Uncertainty principles compared for a three-term power-law potential in three dimensions

A particle in three dimensions has H = −∇² + V with V = r² − 1/r + 2/r² (ħ²/2m = 1). E₀ is its lowest energy. Find which inequalities for the kinetic energy T bound E₀, and how well.

Bounds are rounded outwards (lower ones down, upper ones up). Gaps and percentages come from the rounded numbers as printed.

The ground state has no node, so work among radial states. Here ∇²ψ = ψ″ + 2ψ′/r, with weight r².

The radial field r^q has divergence (q + 2)r^(q − 1), so Cauchy–Schwarz gives 4T⟨r^(2q)⟩ ≥ (q + 2)²⟨r^(q − 1)⟩². The power means ⟨r^k⟩^(1/k) grow with k.

Hardy, q = −1. T ≥ (1/4)⟨1/r²⟩, so H ≥ U = r² − 1/r + 9/(4r²), and
  r²(U − 43/20) = r⁴ − 43r²/20 − r + 9/4 = (r² − 13/10)² + (9/20)(r − 10/9)² + 1/225 ≥ 0
gives E₀ ≥ 43/20 = 2.15.

Coulomb, q = 0. With s = 1/⟨1/r⟩, T ≥ 1/s², while ⟨r²⟩ ≥ s², ⟨1/r⟩ = 1/s and ⟨1/r²⟩ ≥ 1/s². So ⟨H⟩ ≥ F = s² − 1/s + 3/s², and
  s²(F − 8/3) = s⁴ − 8s²/3 − s + 3 = (s² − 3/2)² + (1/3)(s − 3/2)² ≥ 0
gives E₀ ≥ 8/3 > 2.666.

Heisenberg, q = 1. With s = √⟨r²⟩, T ≥ 9/(4s²). But ⟨1/r⟩ ≥ 1/s points the wrong way for −1/r, so the minimum of s² − 1/s + 17/(4s²), about 3.411, is not shown to be a bound.

Sharing T. A share α holds off the attraction, as αT − ⟨1/r⟩ ≥ −1/(4α) by q = 0, and the rest uses q = 1, with s = √⟨r²⟩ and T ≥ 9/(4s²). The best share is near 0.45. For α = 1/2 the rest is at least F = s² + 25/(8s²), and
  s²(F − 53/15) = s⁴ − 53s²/15 + 25/8 = (s² − 53/30)² + 7/1800 ≥ 0
gives E₀ ≥ −1/2 + 53/15 = 91/30 > 3.033.

Upper bound. The mean energy of any trial state is at least E₀. The state ψ = r e^(−a²r²/2) has ⟨rⁿ⁺²⟩/⟨rⁿ⟩ = (n + 5)/(2a²) and ⟨r⟩ = 8/(3√π·a), and kinetic energy 7a²/6. So ⟨H⟩ = 7a²/6 + 5/(2a²) − 4a/(3√π) + 4a²/3, which has a minimum near a = 1.04, and a = 17/16 gives E₀ ≤ 2023/1536 + 640/289 − 17/(12√π) + 289/192 < 4.238.

So 3.033 ≤ E₀ ≤ 4.238, a gap of 53% of the zero-point energy (2.28). Numerically (uncertified) E₀ ≈ 4.2292. On the same scale the lower bounds 2.150, 2.666 and 3.033 miss it by 91%, 69% and 52%, and the upper by 0.39%.